Building Bazley's bound for ¹Σ⁺, ³Σ⁺ and ³Π in LiH₅⁶⁺ (line, R = 1.5 bohr)

Two electrons move in the continuum around fixed nuclei: H(1), H(2), Li, H(3), H(4) and H(5) lie on a line in that order, with spacing R, where R = 1.5. In atomic units Ĥ = h₁ + h₂ + 1/r₁₂, with h = −∇²/2 − 1/r_H(1) − 1/r_H(2) − 3/r_Li − 1/r_H(3) − 1/r_H(4) − 1/r_H(5). Energies omit the nuclear repulsion, 3·1/1.5 + 2·3/1.5 + 2·1/3 + 2·3/3 + 2·1/4.5 + 3/4.5 + 2·1/6 + 1/7.5 ≈ 10.244. The point group is C∞v, of whose rotations about the z axis only multiples of 45° are used to sort the states. In each of the sectors ¹Σ⁺ (totally symmetric), ³Σ⁺ and ³Π (transforming like x), the levels are E₀ ≤ E₁ ≤ …, with each multiplet counted once. Which configurations carry the lower bound on E₀?

Bounds are rounded outwards (lower ones down, upper ones up). Gaps and percentages come from the printed numbers.

The states of h below −1.44 are counted by the eigenvalues above 1 of its Birman–Schwinger kernel. Expanding that in 3036 Sturmians, with a bound on the rest, shows that eigenvalue number 25 is at most 0.994, so there are only 24: 10×σ + 5×π + 2×δ. Gaussian orbitals |i⟩ approximate those, and 4×σ + π more, marked °, allow for correlation. Bounds on their residuals prove h ≥ Σ eᵢ|i⟩⟨i| − 1.44(1 − P), where P projects on all 30. These are the main ones used below, with their radius about the centre of charge, their mean inverse distance from each kind of centre (which shows where they sit) and their e:

orbital | √⟨r²⟩ | ⟨1/r_H(1)⟩ | ⟨1/r_H(2)⟩ | ⟨1/r_Li⟩ | ⟨1/r_H(3)⟩ | ⟨1/r_H(4)⟩ | ⟨1/r_H(5)⟩ | e
1σ | 0.804 | 0.33 | 0.67 | 3.00 | 0.67 | 0.33 | 0.22 | −6.739
2σ | 1.56 | 0.32 | 0.64 | 0.76 | 1.14 | 0.55 | 0.29 | −3.776
3σ | 2.15 | 0.52 | 1.08 | 0.78 | 0.59 | 0.40 | 0.23 | −3.471
1π | 1.59 | 0.32 | 0.54 | 0.87 | 0.57 | 0.33 | 0.22 | −3.047
4σ | 2.7 | 0.21 | 0.29 | 0.50 | 0.63 | 1.09 | 0.67 | −2.883
5σ | 2.8 | 0.82 | 0.63 | 0.62 | 0.38 | 0.24 | 0.18 | −2.518
2π | 2.4 | 0.30 | 0.45 | 0.49 | 0.55 | 0.43 | 0.28 | −2.287
7σ | 3.4 | 0.30 | 0.36 | 0.42 | 0.50 | 0.51 | 0.71 | −2.017
1δ | 2.5 | 0.27 | 0.39 | 0.49 | 0.42 | 0.30 | 0.22 | −1.964
3π | 3.1 | 0.35 | 0.43 | 0.47 | 0.39 | 0.35 | 0.26 | −1.956
4π | 3.2 | 0.23 | 0.33 | 0.40 | 0.36 | 0.37 | 0.30 | −1.695
9σ | 3.6 | 0.41 | 0.36 | 0.43 | 0.35 | 0.31 | 0.22 | −1.615
6π° | 2.1 | 0.31 | 0.53 | 1.35 | 0.52 | 0.30 | 0.21 | −0.964
12σ° | 2.6 | 0.41 | 1.11 | 1.57 | 0.56 | 0.42 | 0.24 | −0.929
14σ° | 2.5 | 0.40 | 0.94 | 1.72 | 0.48 | 0.47 | 0.24 | −0.492

Without repulsion a configuration has its bare energy, the sum of its e. A state with an electron outside P is only known to lie above −6.739 − 1.44 = −8.179, a ceiling on every bound from these orbitals. Bazley's projection restores part of the repulsion: by Cauchy–Schwarz, 1/r₁₂ is at least the operator that is (Q r₁₂ Q)⁻¹ on a set Q of configurations and 0 elsewhere, so that replacement lowers every level. A bound is set either by an eigenvalue of the matrix inside Q or by something left outside. Q starts from the lowest configuration. Each later step adds the lowest one outside if that holds the bound down, and otherwise the one that gains most at that step. The first few give a certificate: with their bare energies D on a diagonal and a rounded matrix M ≥ Q r₁₂ Q, completing squares in D + M⁻¹ − x leaves as many negative ones as there are eigenvalues below x. That is done with the exact M⁻¹ and shown rounded, without terms under 0.0005, and rounding M and x can leave it a little below the table's row for the same configurations. The conclusions use each table's last row, and not these short certificates.

¹Σ⁺ has 14·15/2 (σ⊗σ) + 6·7/2 (π⊗π) + 2·3/2 (δ⊗δ) = 129 configurations. From above, 256 correlated Gaussians give −11.7403, which leaves 1.7377 to recover from bare (1σ)².

added to Q | its bare energy | bound set by | E₀ ≥ | recovered
(1σ)² | −6.739 − 6.739 = −13.478 | Q's matrix | −12.109 | 78.8%
1σ 3σ | −6.739 − 3.471 = −10.210 | Q's matrix | −12.079 | 80.5%
1σ 5σ | −6.739 − 2.518 = −9.257 | Q's matrix | −12.065 | 81.3%
1σ 14σ° | −6.739 − 0.492 = −7.231 | Q's matrix | −12.052 | 82.1%
1σ 12σ° | −6.739 − 0.929 = −7.668 | Q's matrix | −12.040 | 82.8%
1σ 9σ | −6.739 − 1.615 = −8.354 | Q's matrix | −12.026 | 83.6%
1σ 4σ | −6.739 − 2.883 = −9.622 | Q's matrix | −12.012 | 84.4%
all 129 |  | Q's matrix | −11.910 | 90.2%

For the first three, with x = −12.067:

rows of M | rows of M⁻¹, to four decimals | diagonal of D + M⁻¹ − x
0.731  −0.195  −0.111 | 1.4249  0.1631  0.0883 | 0.0139
−0.195  1.865  −0.299 | 0.1631  0.5661  0.0800 | 2.4231
−0.111  −0.299  2.343 | 0.0883  0.0800  0.4412 | 3.2512

The quadratic form is about 3.251(v₃ + 0.027v₁ + 0.025v₂)² + 2.421(v₂ + 0.066v₁)² + 0.0008v₁². Outside Q nothing is below 1σ 2σ at −10.515, so E₀ ≥ −12.067, against the table's −12.065.

³Σ⁺ has 14·13/2 (σ⊗σ) + 6·5/2 (π⊗π) + 2·1/2 (δ⊗δ) = 107 configurations. From above, 256 correlated Gaussians give −9.8706, which leaves 0.6444 to recover from bare 1σ 2σ.

added to Q | its bare energy | bound set by | E₀ ≥ | recovered
1σ 2σ | −6.739 − 3.776 = −10.515 | 1σ 3σ | −10.210 | 47.3%
1σ 3σ | −6.739 − 3.471 = −10.210 | Q's matrix | −9.939 | 89.4%
1σ 4σ | −6.739 − 2.883 = −9.622 | Q's matrix | −9.927 | 91.2%
2σ 3σ | −3.776 − 3.471 = −7.247 | Q's matrix | −9.922 | 92.0%
1σ 7σ | −6.739 − 2.017 = −8.756 | Q's matrix | −9.919 | 92.5%
1σ 5σ | −6.739 − 2.518 = −9.257 | Q's matrix | −9.916 | 93.0%
1σ 12σ° | −6.739 − 0.929 = −7.668 | Q's matrix | −9.915 | 93.1%
all 107 |  | Q's matrix | −9.896 | 96.1%

For the first three, with x = −9.928:

rows of M | rows of M⁻¹, to four decimals | diagonal of D + M⁻¹ − x
1.727  −0.122  −0.445 | 0.6033  0.0244  0.0876 | 0.0163
−0.122  1.903  0.311 | 0.0244  0.5356  −0.0523 | 0.2536
−0.445  0.311  2.979 | 0.0876  −0.0523  0.3542 | 0.6602

The quadratic form is about 0.660(v₃ + 0.133v₁ − 0.079v₂)² + 0.249(v₂ + 0.125v₁)² + 0.0008v₁². Outside Q nothing is below 1σ 5σ at −9.257, so E₀ ≥ −9.928, against the table's −9.927.

³Π has 14·6 (σ⊗π) + 6·2 (π⊗δ) = 96 configurations. From above, 128 correlated Gaussians give −9.0587, which leaves 0.7273 to recover from bare 1σ 1π.

added to Q | its bare energy | bound set by | E₀ ≥ | recovered
1σ 1π | −6.739 − 3.047 = −9.786 | Q's matrix | −9.142 | 88.5%
1σ 3π | −6.739 − 1.956 = −8.695 | Q's matrix | −9.130 | 90.2%
1σ 6π° | −6.739 − 0.964 = −7.703 | Q's matrix | −9.121 | 91.4%
1σ 4π | −6.739 − 1.695 = −8.434 | Q's matrix | −9.112 | 92.7%
3σ 1π | −3.471 − 3.047 = −6.518 | Q's matrix | −9.109 | 93.1%
1π 5σ | −3.047 − 2.518 = −5.565 | Q's matrix | −9.106 | 93.5%
1π 1δ | −3.047 − 1.964 = −5.011 | Q's matrix | −9.105 | 93.6%
all 96 |  | Q's matrix | −9.088 | 96.0%

For the first three, with x = −9.122:

rows of M | rows of M⁻¹, to four decimals | diagonal of D + M⁻¹ − x
1.553  −0.381  −0.189 | 0.6850  0.1118  0.1123 | 0.0210
−0.381  2.884  −0.548 | 0.1118  0.3877  0.1376 | 0.8147
−0.189  −0.548  1.698 | 0.1123  0.1376  0.6458 | 2.0648

The quadratic form is about 2.065(v₃ + 0.054v₁ + 0.067v₂)² + 0.805(v₂ + 0.130v₁)² + 0.0014v₁². Outside Q nothing is below 1σ 2π at −9.026, so E₀ ≥ −9.122, against the table's −9.121.

Taking out of the full Q every configuration with an orbital of one symmetry lowers the bounds by:

orbitals | ¹Σ⁺ | ³Σ⁺ | ³Π
σ | 1.568 (to bare (1σ)²) | 0.619 (to bare 1σ 2σ) | 0.698 (to bare 1σ 1π)
π | 0.033 | 0.003 | 0.698 (to bare 1σ 1π)
δ | under 0.001 | under 0.001 | 0.002

The full bounds took 190 s. In the vector that attains each (uncertified), the slack comes from the projected repulsion and from replacing h by e. Those two parts reach from the unrounded bound up to that vector's own true energy, and so need not add up to the gap to the Gaussians' upper bound. That gap is also given relative to the ionization energy (the ion's ground energy, from a separate trial function, less this level's upper bound: −6.726 + 11.740 = 5.014 for ¹Σ⁺, −6.726 + 9.870 = 3.144 for ³Σ⁺, −6.726 + 9.058 = 2.332 for ³Π).

sector | leading weights | true − projected repulsion | ⟨h₁ + h₂⟩ − bare | gap
¹Σ⁺ | (1σ)² 0.980, 1σ 3σ 0.010 | 1.6500 − 1.4872 = 0.1628 | 0.0292 | 0.1697 (3.4%)
³Σ⁺ | 1σ 2σ 0.935, 1σ 4σ 0.031, 1σ 3σ 0.027 | 0.5856 − 0.5728 = 0.0128 | 0.0147 | 0.0254 (0.81%)
³Π | 1σ 1π 0.964, 1σ 3π 0.021, 1σ 4π 0.0049 | 0.6699 − 0.6540 = 0.0159 | 0.0178 | 0.0293 (1.3%)